Bounds on the spin states of a tetrahedron of two-orbital ions with nine electrons

The cluster has eight orbitals and nine electrons, with model parameters in eV:
- ions A, B, C and D: orbitals a and b at ε = 0, with a raised by 1; U = 2.5, J = 0.5
Each atom has Σ εᵢnᵢ + U Σ nᵢ↑nᵢ↓, plus Kanamori's (U − 5J/2)nᵢnⱼ − 2J Sᵢ·Sⱼ + J(c†ᵢ↑c†ᵢ↓cⱼ↓cⱼ↑ + h.c.) for each pair of its orbitals. The hopping −t Σσ (c†ᵢσ cⱼσ + h.c.) has t = 0.8 for A(a)–B(a), B(a)–C(a), C(a)–D(a), A(a)–D(a), A(a)–C(a) and B(a)–D(a); t = 0.2 for A(b)–B(b), B(b)–C(b), C(b)–D(b), A(b)–D(b), A(b)–C(b) and B(b)–D(b).

E(S) is this finite model's lowest energy with total spin S, measured from 12 eV, the rounded minimum without hopping. Which spin is lowest, and how much of the Hilbert space does a proof need?

Bounds are rounded outwards (lower ones down, upper ones up, after a tiny safety margin that can shift even round values). Unless stated otherwise, differences and percentages come from the printed numbers.

Write n(s) for an atom with n electrons and spin s. The atomic multiplets used below are
- A, B, C and D: 1(1/2) at 0; 2(1) at 2; 2(0) at 2.382 and 3; 3(1/2) at 6 and 7; 4(0) at 12

Sort the states of spin S into classes by the multiplet on each atom, merging classes that differ by a symmetry of the bond pattern. If a state's parts have lengths xₖ, then ⟨H⟩ ≥ Σ fₖxₖ² − 2Σ τₖₗxₖxₗ, where fₖ is class k's atomic energy and τₖₗ, for l < k, is the norm of the hopping between two classes. So this comparison matrix's lowest eigenvalue bounds E(S) from below. H also conserves the parity of the electron count in each of {A(a), B(a), C(a), D(a)} and {A(b), B(b), C(b), D(b)}, so each parity sector can have its own matrix, and E(S) is at least the least of their bounds. Numerically a lowest state lies in (even, odd) for S = 1/2 and (odd, even) for S = 7/2. There the matrix has 52 classes for S = 1/2 and one class for S = 7/2, of which the table lists the main ones. Hopping within a class lowers f by the amount shown.

class | A B C D | f | τ to earlier rows, S = 1/2 | τ to earlier rows, S = 7/2 | x² at the bound, S = 1/2 | true weight
1 | 3(1/2) 2(1) 2(1) 2(1) | 0 | 0.300 within | no such state | 0.090 | <10⁻⁵
2 | 3(1/2) 2(1) 2(0) 2(0) | 0.764 | 1.55 within | no such state | 0.010 | 0.499
3 | 3(1/2) 2(1) 2(1) 2(0) | 1 | 0.224 to 1, 0.300 within | no such state | 0.106 | <10⁻⁵
4 | 3(1/2) 2(1) 2(1) 2(1) | 1 | no such state | 2.40 within | – | –
5 | 3(1/2) 2(1) 2(1) 2(0) | 1.382 | 1.23 to 1, 0.0919 to 2, 0.551 to 3, 0.811 within | no such state | 0.087 | 0.0002
6 | 3(1/2) 2(0) 2(0) 2(0) | 1.764 | 0.173 to 2, 1.62 within | no such state | 0.004 | 0.078
7 | 3(1/2) 2(1) 2(0) 2(0) | 2 | 0.283 to 3, 0.256 within | no such state | 0.040 | <10⁻⁵
8 | 3(1/2) 2(0) 2(0) 2(0) | 2.146 | 1.65 to 2, 0.954 to 6, 0.0317 within | no such state | 0.002 | 0.083
9 | 3(1/2) 3(1/2) 2(0) 1(1/2) | 2.382 | 1.49 to 2, 1.44 to 6, 1.59 within | no such state | 0.007 | 0.255
10 | 3(1/2) 2(1) 2(0) 2(0) | 2.382 | 0.0460 to 2, 1.10 to 3, 0.800 to 5, 0.0796 to 6, 0.779 to 7, 0.700 within | no such state | 0.071 | 0.00007
11 | 3(1/2) 3(1/2) 2(1) 1(1/2) | 3 | 1.96 to 1, 0.0894 to 2, 1.60 to 3, 1.38 to 5, 0.800 to 7, 0.0796 to 9, 0.973 to 10, 1.19 within | no such state | 0.201 | 0.0003
12 | 3(1/2) 3(1/2) 2(0) 1(1/2) | 4 | 1.39 to 3, 0.0894 to 6, 1.39 to 7, 0.0460 to 9, 0.973 to 10, 1.42 to 11, 0.766 within | no such state | 0.082 | 0.00003
13 | 4(0) 2(1) 2(1) 1(1/2) | 4 | 1.26 to 1, 0.566 to 3, 0.195 to 5, 1.41 to 11, 1.20 within | no such state | 0.038 | 0.00001
14 | 4(0) 2(0) 2(0) 1(1/2) | 4.764 | 0.980 to 2, 0.566 to 6, 0.337 to 8, 2.20 to 9, 0.189 within | no such state | 0.002 | 0.069
the rest | … | … | … | … | 0.260 | 0.015

With their entries unrounded, the whole matrices' lowest eigenvalues are at least −5.900 and −1.401. Next, keep all states below a cut in f. Alone they give an upper bound. Keeping their coupling to the rest, whose own block is replaced by floors from its comparison matrix, gives a lower bound. For S = 1/2 the cuts keep 52, 340, 1464 and 2244 of 2352 states. The last row is a verified diagonalization, and the others took 44 s in all.

method | E(1/2) | E(3/2) | E(5/2) | E(7/2)
classes by charge alone | ≥ −5.586 | ≥ −5.311 | ≥ −3.967 | ≥ −1.401
classes by multiplet | ≥ −5.900 | ≥ −5.629 | ≥ −3.622 | ≥ −1.401
classes by multiplet and parity | ≥ −5.900 | ≥ −5.629 | ≥ −3.622 | ≥ −1.401
cut at 1 eV | [−5.900, −0.788] | [−5.629, −0.951] | [−3.622, −0.775] | [−1.401, −0.599]
cut at 3 eV | [−5.223, −2.358] | [−4.193, −2.079] | [−2.507, −1.701] | [−1.401, −1.399]
cut at 6 eV | [−2.972, −2.941] | [−2.702, −2.676] | [−2.246, −2.245] | [−1.401, −1.399]
cut at 10 eV | [−2.956, −2.955] | [−2.699, −2.698] | [−2.246, −2.245] | [−1.401, −1.399]
all states | [−2.9553, −2.9552] | [−2.6981, −2.6980] | [−2.2456, −2.2455] | [−1.4001, −1.3999]

For S = 1/2 the multiplet bound in the sector shown misses the last row's upper end by 2.9448 eV, or 100% of |E(1/2)|, which measures the gain from hopping. Making the true state's couplings between classes all negative accounts for 4% of the unrounded slack; that part is interference around loops of classes. Finer classes needn't help: for S = 1/2 and 3/2, splitting the charge classes by multiplet lowers the bound. The ground state is a doublet, and the quartet is 257.1 to 257.3 meV higher. Given its upper bound, the rows down to the cut at 6 eV already exclude the other spins shown.

With every hopping scaled, the bound by multiplet and parity and a numerical eigenvector give these brackets.

factor | E(1/2) | E(3/2) | E(5/2) | E(7/2) | width/|E(1/2)|
0.25 | [−0.372, −0.239] | [−0.407, −0.251] | [−0.372, −0.227] | [−0.15001, −0.14999] | 56%
0.5 | [−1.781, −0.750] | [−1.784, −0.814] | [−1.260, −0.740] | [−0.30001, −0.29999] | 137%
1.5 | [−10.361, −5.330] | [−9.741, −4.742] | [−6.179, −3.953] | [−2.60001, −2.59999] | 94%
2 | [−14.924, −7.760] | [−13.925, −6.847] | [−8.791, −5.740] | [−3.80001, −3.79999] | 92%